The second [3,1]S level of four electrons on a many-valley donor of charge 8, from its neighbours in Z

In an isotropic effective-mass model, four electrons with spin and valley labels are bound to a fixed charge Z = 8. In the continuum and in effective hartree, H = Σᵢ(pᵢ²/2 − 8/rᵢ) + Σᵢ<ⱼ 1/rᵢⱼ. The sector [3,1]S has an orbital function of Young symmetry [3,1] (three electrons can share an orbital, but not four), L = 0 and even parity, with multiplets at E₁ ≤ E₂ ≤ …. Separate calculations give lower bounds on Y = E₁ + E₂ for two other values of the attracting charge Z, and for each two orthonormal trial states whose sums have kinetic energy at most T, ⟨Σ1/rᵢ⟩ at least A and repulsion at most B:
Z | Y ≥ | T | A | B
6 | −89.1827 | 89.1783 | 33.5100 | 22.7035
10 | −274.1248 | 274.1205 | 58.9593 | 41.3526
For Z = 8 it's also known that −85.6026 ≤ E₁ ≤ −85.5365.
What do these prove about E₂ at Z = 8, with no new integrals?

Bounds are rounded outwards (lower ones down, upper ones up), with square roots rounded up and Y/Z² down. Gaps come from the printed bounds.

E₂ isn't a minimum over states, but by Ky Fan's principle Y is a minimum over orthonormal pairs (in one component of each multiplet), so each row gives an upper bound T − 8A + B. Shrinking all lengths by s makes that s²T − s(8A − B), whose least value is −(8A − B)²/(4T).
From Z = 6: 8A − B = 245.3765, so Y ≤ −156.1982 as it stands, and Y ≤ −168.7900 at s ≈ 1.3758.
From Z = 10: 8A − B = 430.3218, so Y ≤ −156.2013 as it stands, and Y ≤ −168.8827 at s ≈ 0.7849.

Without repulsion the sector begins with 1s³2s at −104; 1s³3s at −99.5556, so Y ≥ −(229/72)Z² ≥ −203.5556. Gaps below are measured from −168.8827, relative to the 34.6729 between these two.

1. In lengths 1/Z, H/Z² has a unit attracting charge and a positive repulsion of strength 1/Z. So Y/Z² can only rise as Z falls, and Y ≥ (4/5)² × (−274.1248) ≥ −175.4399, a gap of 19%.
2. A minimum of linear functions of Z is concave, and lies above its chords. As 8 = (1/2)·6 + (1/2)·10, Y ≥ (1/2)(−89.1827) + (1/2)(−274.1248) ≥ −181.6538, a gap of 37%. Even −(229/72)Z² alone would lose (229/72) × 2 × 2 = 12.7 to this chord, against the 12.8 lost here.
3. Likewise Y/Z² is concave in 1/Z. As 1/8 = (3/8)/6 + (5/8)/10, Y ≥ 64[(3/8)(−2.4772973) + (5/8)(−2.7412480)] ≥ −169.1051, a gap of 0.64%.
4. By the dilation above, √(−Y) is a maximum of the linear functions (ZA − B)/(2√T), so it's convex in Z. Then √(−Y) ≤ (1/2) × 9.443660 + (1/2) × 16.556715, and Y ≥ −169.0049, a gap of 0.35%.
5. Its slope never exceeds the limit √(229/72), so Z = 6 alone gives √(−Y) ≤ 9.443660 + 2 × 1.783412, and Y ≥ −169.2727, a gap of 1.1%.

Thus −169.0049 ≤ Y ≤ −168.8827, by step 4. Subtracting the opposite bounds on E₁ gives −83.4684 ≤ E₂ ≤ −83.2801, and E₂ − E₁ ≥ 2.0681. Uncertified, an interpolation of separate variational energies at Z = 4, 6, 10 and 18 gives Y ≈ −168.9250, and step 4 with those energies as inputs gives −169.0001. So of the gap of 0.1222, about 0.0423 is in the borrowed trial states, 0.0751 in the chord and 0.0048 in the given lower bounds.